The best order of 9 unequal ions in a linear harmonic trap

9 classical particles move on the x axis: 5 of kind A (charge q = 1, trap energy x²), 3 of kind B (charge q = 4, trap energy 0.5x²) and 1 of kind C (charge q = 4, trap energy x²). A pair at distance r adds qq′/r. Find the order in the ground state, and enclose its energy E₀.

Bounds, including the cost of other orders, are rounded outwards (lower ones down, upper ones up), and the closest rival's energy down and its slack up. Percentages come from the printed bounds.

Clusters first. Write each trap energy as kx²/2. The k total 15, so Lagrange's identity bounds the trap energy below by Σ_pairs kk′r²/30, and each pair can be minimized alone.
pair | number | energy | best r | minimum
AA | 10 | (2/15)r² + 1/r | 1.554 | 0.9655
AB | 15 | (1/15)r² + 4/r | 3.107 | 1.9310
AC | 5 | (2/15)r² + 4/r | 2.466 | 2.4329
BB | 3 | (1/30)r² + 16/r | 6.214 | 3.8620
BC | 3 | (1/15)r² + 16/r | 4.932 | 4.8658
So E₀ ≥ 76.96. The sum of a triple's three such pair energies has the minimum (certified as below) AAA 3.232 (×10), AAB 5.023 (×30), AAC 6.172 (×10), BAB 7.724 (×15), BAC 9.263 (×15), BBB 12.927 (×1), BCB 14.228 (×3). Each pair lies in 7 triples, and dividing the total by 7 gives E₀ ≥ 79.30. The 126 clusters of 4, divided by 21, give 82.36. The 126 clusters of 5, divided by 35, give 85.59.

In a fixed order each pair energy is convex in x′ − x, so it lies above its tangent at trial positions, a constant force qq′/r². The particles then decouple. With G the net force on one from the others, minimizing kx²/2 − Gx gives E ≥ E_trial − Σ (kx − G)²/(2k) for that whole order. Take BBAAAAACB at −4.8, −2.6, −1.2, −0.6, −0.1, 0.4, 0.9, 2.1, 4.5. For each later particle, a row gives the distance, the pair energy and the force on that particle.
B₁ | 2.2, 7.273, 3.306 | 3.6, 1.111, 0.309 | 4.2, 0.952, 0.227 | 4.7, 0.851, 0.181 | 5.2, 0.769, 0.148 | 5.7, 0.702, 0.123 | 6.9, 2.319, 0.336 | 9.3, 1.72, 0.185
B₂ | 1.4, 2.857, 2.041 | 2, 2, 1 | 2.5, 1.6, 0.64 | 3, 1.333, 0.444 | 3.5, 1.143, 0.327 | 4.7, 3.404, 0.724 | 7.1, 2.254, 0.317
A₃ | 0.6, 1.667, 2.778 | 1.1, 0.909, 0.826 | 1.6, 0.625, 0.391 | 2.1, 0.476, 0.227 | 3.3, 1.212, 0.367 | 5.7, 0.702, 0.123
A₄ | 0.5, 2, 4 | 1, 1, 1 | 1.5, 0.667, 0.444 | 2.7, 1.481, 0.549 | 5.1, 0.784, 0.154
A₅ | 0.5, 2, 4 | 1, 1, 1 | 2.2, 1.818, 0.826 | 4.6, 0.87, 0.189
A₆ | 0.5, 2, 4 | 1.7, 2.353, 1.384 | 4.1, 0.976, 0.238
A₇ | 1.2, 3.333, 2.778 | 3.6, 1.111, 0.309
C₈ | 2.4, 6.667, 2.778
particle | G | kx | slack
B₁ | −4.815 | −4.8 | 0.000113
B₂ | −2.187 | −2.6 | 0.0853
A₃ | −2.362 | −2.4 | 0.000361
A₄ | −2.142 | −1.2 | 0.222
A₅ | −0.368 | −0.2 | 0.00706
A₆ | 0.361 | 0.8 | 0.0482
A₇ | 3.034 | 1.8 | 0.381
C₈ | 4.186 | 4.2 | 4.90×10⁻⁵
B₉ | 4.293 | 4.5 | 0.0214
The rows' pair energies sum to 15.697 + 14.591 + 5.591 + 5.932 + 5.688 + 5.329 + 4.444 + 6.667, and the trap adds 32.215. The minimum for BBAAAAACB is therefore in [95.38, 96.16].

trial for BBAAAAACB | lower | upper | gap/E₀
equal spacing 1.2 from −5, matched to the equilibrium | −72 | 122 | 202%
equilibrium rounded to 0.1 | 95.38 | 96.16 | 0.81%
equilibrium rounded to 0.01 | 96.078 | 96.091 | 0.014%
equilibrium rounded to 0.001 | 96.08918 | 96.08935 | 0.00018%
Measured from the final upper bound, the cluster bounds leave 20%, 17%, 14% and 11%.

The closest rival, BACAAAABB, taken at −4.2, −2.2, −1.3, −0.3, 0.2, 0.7, 1.3, 2.6, 4.9, has the unbalanced forces −0.01, −0.442, 0.603, −0.874, 0.056, 0.773, −0.475, 0.592, −0.322, so it can't go below its energy less its slack, 99.524 − 0.765 = 98.759. Certifying all 252 orders (up to reflection) at their equilibria, in interval arithmetic, took 0.6 s. The table has the lowest 14 and the highest two.
rank | order | spacings | E, at least
1 | BBAAAAACB | 2.22, 1.34, 0.57, 0.52, 0.52, 0.55, 1.16, 2.35 | 96.08933
2 | BACAAAABB | 1.98, 0.93, 0.97, 0.53, 0.52, 0.57, 1.35, 2.21 | 99.47
3 | BAAAAACBB | 1.95, 0.60, 0.53, 0.51, 0.52, 0.99, 1.83, 2.14 | 100.02
4 | BAACAAABB | 1.96, 0.60, 0.86, 0.90, 0.53, 0.57, 1.36, 2.20 | 101.30
5 | BABAAAACB | 1.94, 0.89, 1.02, 0.53, 0.52, 0.55, 1.16, 2.34 | 101.36
6 | BAAAACABB | 1.95, 0.60, 0.53, 0.52, 0.89, 0.93, 1.41, 2.17 | 101.56
7 | BAAACAABB | 1.96, 0.60, 0.54, 0.85, 0.88, 0.58, 1.38, 2.19 | 101.96
8 | BBAAAAABC | 2.21, 1.35, 0.57, 0.52, 0.51, 0.55, 1.13, 1.73 | 102.14
9 | BAAAAABCB | 1.95, 0.60, 0.52, 0.50, 0.52, 0.96, 1.57, 2.26 | 103.57
10 | BAABAAACB | 1.95, 0.59, 0.83, 0.90, 0.52, 0.55, 1.16, 2.33 | 104.17
11 | BBBAAAAAC | 2.10, 1.77, 1.06, 0.53, 0.51, 0.52, 0.57, 1.40 | 104.43
12 | BABAAACAB | 1.94, 0.88, 1.02, 0.53, 0.53, 0.97, 0.92, 1.98 | 104.97
13 | BAAAABACB | 1.95, 0.59, 0.52, 0.51, 0.86, 0.89, 1.19, 2.30 | 105.19
14 | BAAABAACB | 1.95, 0.59, 0.52, 0.83, 0.87, 0.56, 1.17, 2.32 | 105.38
251 | AAACBBBAA | 0.56, 0.48, 0.73, 1.25, 1.31, 1.28, 0.69, 0.52 | 150.19
252 | AAABBBCAA | 0.55, 0.47, 0.69, 1.25, 1.29, 1.24, 0.73, 0.54 | 152.02
The first equilibrium's energy is at most 96.08934. So 96.08933 ≤ E₀ ≤ 96.08934, and the ground state is BBAAAAACB. Any inequivalent order costs at least 3.3 more, about 3.4% of E₀.